The one-dimensional soft-Coulomb model of H₅⁺

Four electrons on a continuous line repel by w(r) = 1/√(r² + 1), in atomic units. Fixed nuclei of charges 1, 1, 1, 1 and 1 at x = −5, −1, 2, 3.5 and 5 attract each with v(x) = −1/√((x + 5)² + 1) − 1/√((x + 1)² + 1) − 1/√((x − 2)² + 1) − 1/√((x − 3.5)² + 1) − 1/√((x − 5)² + 1). E is the lowest singlet, and E′ the lowest triplet. Nuclear repulsion is not included.

Bounds, including those on v and orbital energies, are rounded outwards (lower ones down, upper ones up). Gaps come from the printed numbers.

Cutting the line at ±14 with Neumann conditions can only lower E, and v ≥ −0.408 outside. With one, two, three or four electrons out there, their repulsion dropped and the rest bounded as below, the energy is at least −4.963 − 0.408 = −5.371, −3.815 − 2 × 0.408 = −4.631, −2.214 − 3 × 0.408 = −3.438 or −4 × 0.408 = −1.632. So a lower bound for |x| < 14 holds on the whole line, up to −5.371.

At the nuclei, v(−5) = −1 − 1/√17 − 1/√50 − 1/√73.25 − 1/√101 = −1.600, v(−1) = −1/√17 − 1 − 1/√10 − 1/√21.25 − 1/√37 = −1.940, v(2) = −1/√50 − 1/√10 − 1 − 1/√3.25 − 1/√10 = −2.329, v(3.5) = −1/√73.25 − 1/√21.25 − 1/√3.25 − 1 − 1/√3.25 = −2.443 and v(5) = −1/√101 − 1/√37 − 1/√10 − 1/√3.25 − 1 = −2.135. Inside the cuts, orbitals 1 to 5 have energies of at least −2.214, −1.816, −1.591, −1.340, −1.212. Dropping w gives E ≥ −2 × 2.214 − 2 × 1.816 = −8.060.

A preliminary trial state gives E ≤ −5.74. Bazley's inequality w ≥ P[P(w + c)⁻¹P]⁻¹P − c holds for any projection P and shift c > 0. If P keeps the orbital products with energy under the cutoff −5.74 + 6c, all others stay at or above −5.74, and a finite matrix gives the bound. Projected singly, the pairs in the orbitals (1,1,2,2), even or odd under exchange, would trade means for harmonic means:
pair | number | ⟨w⟩ | 1/⟨1/(w + 0.02)⟩ − 0.02
(1,1) even | 1 | 0.683 | 0.595
(1,2) odd | 3 | 0.495 − 0.107 ≈ 0.388 | 0.335
(1,2) even | 1 | 0.495 + 0.107 ≈ 0.602 | 0.478
(2,2) even | 1 | 0.495 | 0.356
First order is about −8.060 + 0.683 + 3 × 0.388 + 0.602 + 0.495 ≈ −5.116. The cutoff −5.62 keeps 191 singlets and gives −5.765. The best trial state's main configurations in the first eight orbitals have these uncertified weights.
orbitals | energy | in that matrix's lowest state | in the best trial state
(1,1,2,4) | −2 × 2.214 − 1.816 − 1.340 = −7.584 | 0.4284 | 0.4199
(1,1,3,4) | −2 × 2.214 − 1.591 − 1.340 = −7.359 | 0.1116 | 0.1145
(1,1,2,3) | −2 × 2.214 − 1.816 − 1.591 = −7.835 | 0.1095 | 0.1078
(1,1,2,5) | −2 × 2.214 − 1.816 − 1.212 = −7.456 | 0.1053 | 0.1025
(1,1,2,2) | −2 × 2.214 − 2 × 1.816 = −8.060 | 0.0375 | 0.0365
(1,2,3,4) | −2.214 − 1.816 − 1.591 − 1.340 = −6.961 | 0.0346 | 0.0361
(1,1,3,5) | −2 × 2.214 − 1.591 − 1.212 = −7.231 | 0.0279 | 0.0283
all others | – | 0.1452 | 0.1544

Rayleigh–Ritz with walls at ±14 gives upper bounds, and gaps are relative to w's effect, 2.31.
c | cutoff | Neumann states | lower | upper | gap | time
0.02 | −5.62 | 191 | −5.765 | −5.751 | 0.61% | 0.10 s
0.15 | −4.84 | 553 | −5.7585 | −5.7542 | 0.19% | 0.24 s
0.3 | −3.94 | 1458 | −5.7566 | −5.7548 | 0.078% | 1.4 s
So −5.7566 ≤ E ≤ −5.7548. Removing electrons in turn (the least spin is lowest, by Lieb–Mattis) leaves H₅²⁺ in [−4.9622, −4.9610], costing 0.7926 to 0.7956, then H₅³⁺ in [−3.81458, −3.81456], costing 1.14642 to 1.14764, then H₅⁴⁺ in [−2.21395, −2.21394], costing 1.60061 to 1.60064.

The same method encloses the other state.
state | bound without w (inside the cuts) | main orbitals and weight | lower | upper | minus E
lowest triplet | −7.835 | (1,1,2,4), 44% | −5.7420 | −5.7386 | [0.0128, 0.0180]

Moving the five nuclei gives:
spacings | nuclear repulsion | that plus E | E′ − E (≥ 0 by Lieb–Mattis)
3, 2, 0.5, 0.5 | 4.4864 | [−2.6336, −2.6297] | [0.0687, 0.0797]
3.5, 2.5, 1, 1 | 3.4290 | [−2.9537, −2.9489] | [0.0298, 0.0397]
4, 3, 1.5, 1.5 | 2.72349 | [−3.0332, −3.0313] | [0.0128, 0.0180]
4.5, 3.5, 2, 2 | 2.2462 | [−3.0144, −3.0107] | [0.0033, 0.0111]
5.5, 4.5, 3, 3 | 1.6582 | [−2.9058, −2.9041] | [0, 0.0034]
So along this path the total has a local minimum between (3.5, 2.5, 1, 1) and (4.5, 3.5, 2, 2).